The Hartree–Fock weight in NaS, from energy moments

NaS has a bond of 2.49 Å, with z pointing from Na to S. Ĥ is the Coulomb Hamiltonian of 7 electrons (20 more are frozen) in 9 orbitals: 7σ² 8σ² 3π³ of Hartree–Fock (ROHF) in cc-pVTZ, and the 5 virtual combinations with the largest summed exchange integrals with them. Its rounded integrals define a finite-basis problem, not the continuum one. Energies are in mEh, with totals counted from E(ROHF) = −559.416 Eh. The spin-averaged Fock levels are 7σ −775 (90% on S), 8σ −303 (94% on S), 3π −286/−124, 4π 923/929, 9σ 927 and 1δ 949/951. Percentages are uncertified weights of orbitals on atoms and, below, of vectors in excitations i → a of the ROHF determinant (only the largest are listed).

ψ is the lowest of 1512 ²B₂ states (in C₂v), with energy E₀. Bound w = |⟨Φ|ψ⟩|², for the ROHF determinant Φ, from its Lanczos coefficients a_k (diagonal) and b_k, which encode its energy moments, and a sharp floor under the second level. Bounds are rounded outwards. Widths are taken from the printed bounds; other table entries, intermediate steps and diagnostics use unrounded values.

As exceptions, (V/D)², the share of the variance and the share of the slack come from the printed numbers.

The second ²B₂ level (76% 3π → 4π), rounded down, is β = 682. A verified Cholesky factorization of Ĥ − β plus a rank-one term proves that only ψ lies below it (this step needs the whole matrix, and is not timed below). So w is Φ's whole weight below 682. These are the heaviest excitations in ψ, each with the norm V and mean energy D of its part of ĤΦ, and the first-order weight (V/D)² (all uncertified):
excitation | coupling V | energy D | (V/D)² | weight in ψ
7σ → 1δ | 130 | 1445 | 0.0081 | 0.0068
8σ 3π → 4π 1δ | 167 | 1884 | 0.0079 | 0.0057
8σ 3π → 4π 9σ | 160 | 1919 | 0.0070 | 0.0049
3π² → 1δ² | 148 | 1880 | 0.0062 | 0.0044
7σ 8σ → 3π 4π | 90 | 1379 | 0.0043 | 0.0033

Their V² make up 65% of the variance, b₁² = 393.44². With a₁ = 0, Cantelli's inequality gives w ≥ 682²/(682² + 393.44²) ≈ 0.750. Next, a₂ = 2095.41, so the Ritz values are 1047.705 ∓ √(1047.705² + 393.44²) = −71.44 and 2166.85. As E₀ is below the first, averaging (Ĥ − 2166.85)² in Φ gives w ≤ (393.44² + 2166.85²)/2238.29² ≈ 0.969 (Gauss). For the other side, the pivots of the Lanczos matrix minus β start from d₁ = −682, with d₂ = 2095.41 − 682 + 393.44²/682 = 1640.4. Closing the chain with a* = β + b₂²/d₂ = 682 + 593.24²/1640.4 = 896.5 makes β an eigenvalue, with the levels −85, 682 and 2394.9 (Gauss–Radau) and the lowest eigenvector (1, −0.2160, 0.1305). No spectrum with these moments has less weight below β (Chebyshev–Markov–Stieltjes), so w ≥ 1/(1 + 0.2160² + 0.1305²) ≈ 0.940.

Repeating this for 6 steps (15 ms to find a_k and b_k), the lowest levels also enclose E₀ (Lehmann, Ritz). The last column uses the uncertified w = 0.96234:
k | a_k | b_k | d_k | a* | E₀ ≥ | E₀ ≤ | w ≥ | w ≤ | width/(1 − w)
1 | 0 | 393 | −682 | 455 | −227.0 | 0 | 0.750 | 1 | 6.6
2 | 2095 | 593 | 1640 | 897 | −85.0 | −71.4 | 0.940 | 0.969 | 0.77
3 | 3259 | 1179 | 2363 | 1270 | −76.7 | −74.9 | 0.9593 | 0.9639 | 0.12
4 | 2927 | 1348 | 1657 | 1778 | −75.94 | −75.56 | 0.9614 | 0.9628 | 0.037
5 | 4211 | 1370 | 2433 | 1454 | −75.748 | −75.685 | 0.96215 | 0.96242 | 0.0072
6 | 4240 | 1422 | 2786 | 1408 | −75.7113 | −75.7020 | 0.962313 | 0.962359 | 0.0012

At k = 3, 66% of the slack is in the lower bound, whose spectrum puts 0.0084 at 682. The true second level has 2.3×10⁻⁶, and the heaviest excited levels have 0.0045 at 1182 (46% 7σ → 1δ), 0.0041 at 1393 (47% 7σ → 1δ) and 0.020 at 2073 (33% 8σ 3π → 4π 1δ), uncertified. Lowering β to 303 or 76 would leave w ≥ 0.950 or 0.898. Knowing E₀ = −75.71 would give Eckart's w ≥ 682/757.71 ≈ 0.900, and Gordon's w ≤ 1/(1 + (75.71/393.44)²) ≈ 0.965, and then [0.9590, 0.9628] at k = 2, [0.96186, 0.96240] at k = 3 and [0.96224, 0.96236] at k = 4.

Varying Na–S, with new orbitals each time:
Na–S | b₁ | a₂ | b₂ | β | w ≥ (Cantelli) | w at k = 2 | w later | heaviest excitation
2.20 Å | 397 | 2106 | 597 | 685 | 0.748 | [0.939, 0.968] | [0.9590, 0.9637] at k = 3 | 0.68% 7σ → 1δ
2.49 Å | 393 | 2095 | 593 | 682 | 0.750 | [0.940, 0.969] | [0.9593, 0.9639] at k = 3 | 0.68% 7σ → 1δ
2.90 Å | 390 | 2088 | 590 | 683 | 0.754 | [0.940, 0.969] | [0.9596, 0.9643] at k = 3 | 0.69% 7σ → 1δ
3.40 Å | 388 | 2085 | 589 | 685 | 0.757 | [0.941, 0.969] | [0.9600, 0.9646] at k = 3 | 0.71% 7σ → 1δ
4.00 Å | 387 | 2086 | 588 | 688 | 0.760 | [0.942, 0.969] | [0.9602, 0.9648] at k = 3 | 0.72% 7σ → 1δ